A lower bound worked in full for the butatriene radical cation (H₂CCCCH₂⁺), (3e, 3o)

The model geometry is D2, with these bond lengths in Å: C1–C2, C3–C4 1.33; C2–C3 1.27; C1–H1, C1–H2, C4–H3, C4–H4 1.09. Angles: C1–C2–C3 180°, C2–C3–C4 180°, H1–C1–C2 121°. Dihedrals: H1–C1–C4–H3 −141°, H2–C1–C4–H3 39°. H is the Coulomb Hamiltonian of 3 electrons in the 3 natural orbitals of a ²B₂ CASSCF/def2-SVP solution, with 12 inner orbitals (5 a, 4 b₁, 2 b₂, 1 b₃) kept full.

Orbitals (D2 labels; main atomic weights):
1 (b₃): π(C–C); C2/C3 2p 72%, C1/C4 2p 28%
2 (b₂): mixed; C1/C4 2p 67%, C2/C3 2p 30%
3 (b₃): π*(C1–C2, C3–C4); C1/C4 2p 70%, C2/C3 2p 27%

With E_pq = Σ_σ a†_pσ a_qσ, and leaving out the constant energy of the nuclei and inner orbitals, H = Σ h_pq E_pq + ½ Σ (pq|rs)(E_pq E_rs − δ_qr E_ps). The integrals below, rounded to whole millihartrees (mEh), define this finite model, whose lower bounds say nothing about the continuum. Those not related to them by permutation symmetry are zero.
h₁₁ = −1344, h₂₂ = −1119, h₃₃ = −972, h₁₃ = −100
(11|11) = 377, (22|22) = 322, (33|33) = 346, (11|22) = 318, (11|33) = 337, (22|33) = 326
(12|12) = 87, (13|13) = 75, (23|23) = 99
(11|13) = 60, (12|23) = −76, (13|22) = −7, (13|33) = 9

Enclose its lowest doublet energy E by a trial state and a certificate short enough to check.

Energy bounds are rounded outwards (lower ones down, upper ones up), and floors on eigenvalues and the certificate's constant are rounded down. Gaps come from the printed energies.

The determinant Φ with occupations |210⟩ has E₀ = 2h₁₁ + h₂₂ + (11|11) + 2(11|22) − (12|12) = −2881. These orthogonal functions have its spin:
E₃₂E₂₁Φ, with squared norm 2 and coupling to Φ h₁₃ + (11|13) + (12|23) + (13|22) = −123
E₃₁²Φ/2, with coupling to Φ (13|13) = 75, lies −2h₁₁ + 2h₃₃ − (11|11) + (33|33) − 2(11|22) + 2(22|33) + (12|12) − (23|23) = 717 above it
On Φ and these, H − E₀ has the lower triangle [0; −123, 890; 75, 54, 717]. The coefficients 1, 0.14, −0.11 give E ≤ −2881 − 26.4835/1.0513 ≤ −2906.19. Full CI, which is numerically exact, gives E ≤ −2911.159, so the correlation energy E₀ − E is 30.159 mEh.

On 3 electrons, H is a sum over pairs of K = (h + h′)/2 + v, where h and h′ act on the pair's two electrons and v is their repulsion. A doublet has on average 1.5 singlet and 1.5 triplet pairs. Each costs at least K's lowest eigenvalue for its spin (the D condition). The normalized pair 11 has 2×(−1344)/2 + 377 = −967.0, and 12 has (−1344 − 1119)/2 + 318 ± 87. Here are K's blocks, as rounded lower triangles, each with a floor on its eigenvalues that was proved by exact elimination.
Singlet 11, 13, 22, 33: [−967.0; 14.1, −746.0; 87.0, −107.5, −797.0; 75.0, −58.0, 99.0, −626.0] ≥ −1019.6
Singlet 12, 23: [−826.5; −133.0, −620.5] ≥ −891.8
Triplet 12, 23: [−1000.5; −19.0, −818.5] ≥ −1002.5
Triplet 13: −896.0
So E ≥ −1.5×1019.6 − 1.5×1002.5 ≥ −3033.2, a gap of 405% of the correlation energy.

Holes give the Q condition. The full shell has the Fock elements F₁₁ = −1344 + 377 + 2×318 − 87 + 2×337 − 75 = 181, F₂₂ = −1119 + 322 + 2×318 − 87 + 2×326 − 99 = 305, F₃₃ = −972 + 346 + 2×337 − 75 + 2×326 − 99 = 526 and F₁₃ = 31, and the energy tr(h + F) = −2423. Its 3 holes have −F for h and the same repulsion, and form 1.5 singlet and 1.5 triplet pairs.
Singlet 11, 13, 22, 33: [196.0; 62.9, 58.5; 87.0, −107.5, 17.0; 75.0, −9.2, 99.0, −180.0] ≥ −227.0
Singlet 12, 23: [162.0; −98.5, 9.5] ≥ −38.9
Triplet 12, 23: [−12.0; −53.5, −188.5] ≥ −203.5
Triplet 13: −91.5
So E ≥ −2423 − 1.5×227.0 − 1.5×203.5 ≥ −3068.8, a gap of 523%.

Subtracting squares first does better. Let γ_pq = ⟨E_pq⟩ and Γ_pq,rs = Σ_στ ⟨a†_pσ a†_qτ a_sτ a_rσ⟩ = Γ_qp,sr = Γ_rs,pq in a real state, so that ⟨H⟩ = Σ h_pq γ_pq + ½ Σ (pr|qs) Γ_pq,rs. ‖B‖² is ⟨B†B⟩ summed over any spin components, and P†_pq = a†_p↑a†_q↓ + a†_q↑a†_p↓ (one term if p = q).
s₁ = ‖P†₁₂ − 0.26P†₂₃‖² = 2.1352 − γ₁₁ − 1.0676γ₂₂ − 0.0676γ₃₃ + 0.52γ₁₃ + Γ₁₂,₁₂ + Γ₁₂,₂₁ + 0.0676Γ₂₃,₂₃ + 0.0676Γ₂₃,₃₂ − 0.52Γ₁₂,₂₃ − 0.52Γ₁₂,₃₂
s₂ = ‖P†₁₁ + 0.38P†₂₂ + 0.17P†₃₃‖² = 1.1733 − γ₁₁ − 0.1444γ₂₂ − 0.0289γ₃₃ + 0.5Γ₁₁,₁₁ + 0.0722Γ₂₂,₂₂ + 0.01445Γ₃₃,₃₃ + 0.38Γ₁₁,₂₂ + 0.17Γ₁₁,₃₃ + 0.0646Γ₂₂,₃₃
s₃ = ‖P†₂₂ − 0.37P†₁₁ − 0.06P†₃₃‖² = 1.1405 − 0.1369γ₁₁ − γ₂₂ − 0.0036γ₃₃ + 0.06845Γ₁₁,₁₁ + 0.5Γ₂₂,₂₂ + 0.0018Γ₃₃,₃₃ − 0.37Γ₁₁,₂₂ + 0.0222Γ₁₁,₃₃ − 0.06Γ₂₂,₃₃

In ⟨H⟩ − 142.8s₁ − 228.7s₂ − 40.1s₃, these coefficients change:
constant: −2.1352×142.8 − 1.1733×228.7 − 1.1405×40.1 ≥ −618.98
γ₁₁: −1344 + 142.8 + 228.7 + 0.1369×40.1 ≈ −967.01
γ₂₂: −1119 + 1.0676×142.8 + 0.1444×228.7 + 40.1 ≈ −893.42
γ₃₃: −972 + 0.0676×142.8 + 0.0289×228.7 + 0.0036×40.1 ≈ −955.59
γ₁₃: −200 − 0.52×142.8 ≈ −274.26
Γ₁₁,₁₁: 188.5 − 0.5×228.7 − 0.06845×40.1 ≈ 71.41
Γ₁₂,₁₂: 318 − 142.8 = 175.2
Γ₁₂,₂₁: 87 − 142.8 = −55.8
Γ₂₂,₂₂: 161 − 0.0722×228.7 − 0.5×40.1 ≈ 124.44
Γ₂₃,₂₃: 326 − 0.0676×142.8 ≈ 316.35
Γ₂₃,₃₂: 99 − 0.0676×142.8 ≈ 89.35
Γ₃₃,₃₃: 173 − 0.01445×228.7 − 0.0018×40.1 ≈ 169.62
Γ₁₁,₂₂: 87 − 0.38×228.7 + 0.37×40.1 ≈ 14.93
Γ₁₁,₃₃: 75 − 0.17×228.7 − 0.0222×40.1 ≈ 35.23
Γ₁₂,₂₃: −152 + 0.52×142.8 ≈ −77.74
Γ₁₂,₃₂: −14 + 0.52×142.8 ≈ 60.26
Γ₂₂,₃₃: 99 − 0.0646×228.7 + 0.06×40.1 ≈ 86.63
Sharing each, unrounded, among its equal moments gives new integrals, and a new K.
Singlet 11, 13, 22, 33: [−824.20; −12.11, −549.30; 14.93, −107.48, −644.55; 35.23, −84.24, 86.63, −616.35] ≥ −830.04
Singlet 12, 23: [−810.82; −77.31, −518.81] ≥ −830.03
Triplet 12, 23: [−699.22; −0.44, −697.51] ≥ −699.33
Triplet 13: at least −699.31
So E ≥ −618.98 − 1.5×830.04 − 1.5×699.33 ≥ −2913.04, a gap of 6.2%, and with the short trial state −2913.04 ≤ E ≤ −2906.19.

What each square buys, with the weights optimized afresh each time:
square | E ≥ with those up to it | E ≥ with all but it
s₁ | −2951.5 | −3021.8
s₂ | −2914.9 | −2951.5
s₃ | −2913.0 | −2914.9

A semidefinite program over all squares of aa, a†a† and a†a (DQG) certifies −2912.474 (a gap of 4.4%, in 0.02 s). Adding T1 and T2′, the sums of two squares of cubic operators whose three-electron terms cancel, gives −2911.160 (exact but for rounding).